Two bosons and an impurity in a one-dimensional trap

Two identical bosons A of mass 1 and an atom B of mass 1 move on a continuous line, each in a harmonic trap with ħ = ω = 1. Pairs repel by gδ(x − x′), with g(AA) = 0.5 and g(AB) = 3. E is the lowest level of odd parity of the internal motion, without the centre of mass's ½.

Bounds are rounded outwards (lower ones down, upper ones up). Gaps come from the printed numbers.

In mass-scaled coordinates this is a plane oscillator, where a pair of reduced mass μ makes a δ line of strength γ = g√μ: 0.5√(1/2) = 0.35355 for AA and 3√(1/2) = 2.1213 for AB. Each ordering fills a wedge of angle φ, with cos²φ = (1/2) × (1/2)/1² = 1/4 (60.00°) for AAB and cos²φ = (1/2) × (1/2)/1² = 1/4 (60.00°) for ABA. Free levels are 2, 4, 4, 6, 6, 6, 8, 8, …, and hard cores on all three pairs give 1 + 180°/60.00° in AAB, so 2 ≤ E ≤ 4.

In the free state with (1, 0) quanta along and across AA, √π V = 0.35355 + 2 × 2.1213 × 1/4 ≈ 1.414, so first order estimates 2 + 1.414/√π = 2.798.

Weinstein weakens each line by letting it act on only n Hermite modes. With G their free resolvent, each negative eigenvalue of 1/γ + G(ε) is a level lifted above ε. Take ε = 2.48 and the mode x exp(−x²/2), which leaves 0.98 for the motion across. On one line G = Γ(−0.24)/2Γ(0.26) = −0.72610. Between lines whose directions differ by θ, √π G = Σⱼ C(2j, j) 4⁻ʲ cos²ʲ⁻¹θ (cos²θ − 2j sin²θ)/(2j + 2 − ε):
AA and AB, θ = 60.00°: √(1/4) × [−1/0.48 − (5/8)/1.52 − (33/128)/3.52 − (85/1024)/5.52 − 0.0246/7.52 + …], so the whole series gives G = −0.72978
AB and the other AB, θ = 180° − 60.00°: −√(1/4) × [−1/0.48 − (5/8)/1.52 − (33/128)/3.52 − (85/1024)/5.52 − 0.0246/7.52 + …], so G = 0.72978.
On AA and the normalized sum of the AB modes (whose coupling to AA gains √2), 1/γ + G = [[2.82843 − 0.72610, −1.03206], [−1.03206, 0.47140 − 0.72610 + 0.72978]], with eigenvalues −0.025 and 2.60. Of one free level under 2.48, none can stay, so E ≥ 2.48. At 2.53, [[2.221, −0.960], [−0.960, 0.543]] lifts zero of one, too few.

Rayleigh–Ritz with polynomials in each wedge's polar coordinates gives upper bounds. Gaps are relative to the shift from 2, about 0.492.
n | trial functions | lower | upper | gap | time
1 | 4 | 2.488 | 2.552 | 13% | 70 ms
2 | 12 | 2.4916 | 2.4932 | 0.33% | 80 ms
4 | 40 | 2.49209 | 2.49220 | 0.022% | 0.097 s
8 | 84 | 2.492165 | 2.492184 | 0.0039% | 0.13 s
16 | 180 | 2.4921795 | 2.4921829 | 0.00069% | 0.21 s
32 | 288 | 2.49218219 | 2.49218284 | 0.00013% | 0.57 s
So 2.49218219 ≤ E ≤ 2.49218284. Eight modes give 2.279 without AA (whose trial ⟨V⟩ is 0.188) and 2.174 without AB (whose trial ⟨V⟩ is 0.140).

The same methods enclose the other low levels of this symmetry.
level | free | bounds (lower at n = 8) | all cores hard
second | 4 | [4.437792, 4.437842] | 3 + 180°/60.00° ≈ 6.000 in AAB
third | 4 | [5.044684, 5.044686] | 1 + 360°/60.00° ≈ 7.000 in AAB
fourth | 6 | [6.341611, 6.341618] | 1 + 360°/60.00° ≈ 7.000 in ABA
fifth | 6 | [6.405219, 6.405313] | 5 + 180°/60.00° ≈ 8.000 in AAB
sixth | 6 | [6.993662, 6.993665] | 3 + 360°/60.00° ≈ 9.000 in AAB

Scaling all couplings:
g(AA), g(AB) | lower at n = 16 | upper
0.05, 0.3 | 2.0745251 | 2.0745252
0.25, 1.5 | 2.2992857 | 2.2992866
1, 6 | 2.7547755 | 2.7547845
5, 30 | 3.501257 | 3.501273